A particle in a convex heptagon

The vertices are A(0, 0), B(1, 0), C(7, 1), D(7, 4), E(2, 5), F(1, 5) and G(0, 4). Bound the lowest eigenvalue λ of the continuum −∇² with hard walls.

Bounds are rounded outwards (lower ones down, upper ones up), and mean energies are rounded up. Gaps and errors come from the printed bounds.

Each side has a linear function d that vanishes on it, and a point's distance from it is d/|∇d|.

side | function | length | value at (3, 5/2) | length/distance
AB | d₁ = y | 1 | 5/2 | 2/5
BC | d₂ = 6y + 1 − x | √37 | 13 | 37/13
CD | d₃ = 7 − x | 3 | 4 | 3/4
DE | d₄ = 27 − x − 5y | √26 | 23/2 | 52/23
EF | d₅ = 5 − y | 1 | 5/2 | 2/5
FG | d₆ = x + 4 − y | √2 | 9/2 | 4/9
GA | d₇ = x | 4 | 3 | 4/3

The area is S = 29, the perimeter P = 21.596, and the last column adds up to Q = 8.4348. As 5d₂ + 6d₄ + 11d₇ = 167, the inradius is R ≤ 167/(5√37 + 6√26 + 11) ≤ 2.320. With j = 2.4048255… the first zero of J₀, the classical inequalities for convex regions give:

name | inequality | bound
Hersch | λ ≥ (π/2R)² | 0.4584
Makai | λ ≥ (πP/4S)² | 0.3420
Faber–Krahn | λ ≥ πj²/S | 0.6264
Pólya–Szegő | λ ≤ j²Q/2S | 0.8411
Pólya | λ ≤ (πP/2S)² | 1.369

Next, |∇ψ|² = (1/18)(∂xψ − 3∂yψ)² + (8/9)(∂xψ)² + (1/18)(∂xψ + 3∂yψ)². The longest chords in these directions are (30/19)×(1, −3) (between F and (49/19, 5/19)), 7×(1, 0) (between G and D) and (5/3)×(1, 3) (between E and (1/3, 0)). On a chord t×v, the squared derivative along v costs at least π²/t², so λ ≥ π²(361/16200 + 8/441 + 1/50) ≥ 0.5963.

Barta's bound is the infimum of −∇²φ/φ for a positive φ. With φ = d₁^0.1 d₂^0.9 d₃^0.8 d₄^0.8 d₅^0.2 d₆^0.1 d₇^0.9 that ratio is

0.09/d₁² + 3.33/d₂² + 0.16/d₃² + 4.16/d₄² + 0.16/d₅² + 0.18/d₆² + 0.09/d₇² − 1.08/(d₁d₂) + 0.8/(d₁d₄) + 0.04/(d₁d₅) + 0.02/(d₁d₆) − 1.44/(d₂d₃) + 41.76/(d₂d₄) + 2.16/(d₂d₅) + 1.26/(d₂d₆) + 1.62/(d₂d₇) − 1.28/(d₃d₄) + 0.16/(d₃d₆) + 1.44/(d₃d₇) − 1.6/(d₄d₅) − 0.64/(d₄d₆) + 1.44/(d₄d₇) − 0.04/(d₅d₆) − 0.18/(d₆d₇).

Exact Bernstein coefficients on 16 triangles show it to be at least 0.558. At (2.9, 2.6), where d = (2.6, 13.7, 4.1, 11.1, 2.4, 4.3, 2.9), it is 0.5600. This bound is below Faber–Krahn's.

Crouzeix–Raviart elements prove λ₂ ≥ 1.39, so Temple's bound is mean − variance/(1.39 − mean). The trial states are d₁d₂d₃d₄d₅d₆d₇ times a polynomial. The mean energy and variance below belong to the polynomial that is best for Temple, and Rayleigh's upper bound has its own.

degree | terms | mean | variance | Temple | Rayleigh | gap/Rayleigh | time
0 | 1 | 0.8556 | 0.501 | no bound | 0.8556 | – | 6 ms
1 | 3 | 0.8531 | 0.479 | no bound | 0.8294 | – | 7 ms
2 | 6 | 0.8227 | 0.366 | 0.1775 | 0.7779 | 77% | 9 ms
4 | 15 | 0.9109 | 0.2184 | 0.4550 | 0.7598 | 40% | 20 ms
6 | 28 | 0.9669 | 0.150 | 0.6123 | 0.7540 | 19% | 20 ms
8 | 45 | 0.9851 | 0.1244 | 0.6778 | 0.7517 | 9.8% | 40 ms

Lehmann–Goerisch with 766 quintic finite-element functions gives 0.7497892 ≤ λ ≤ 0.7497906. Measured from the latter, Temple's error at degree 8 is about 38 times Rayleigh's. At B, with 170.5°, ψ grows as r^1.06, but these polynomials as r².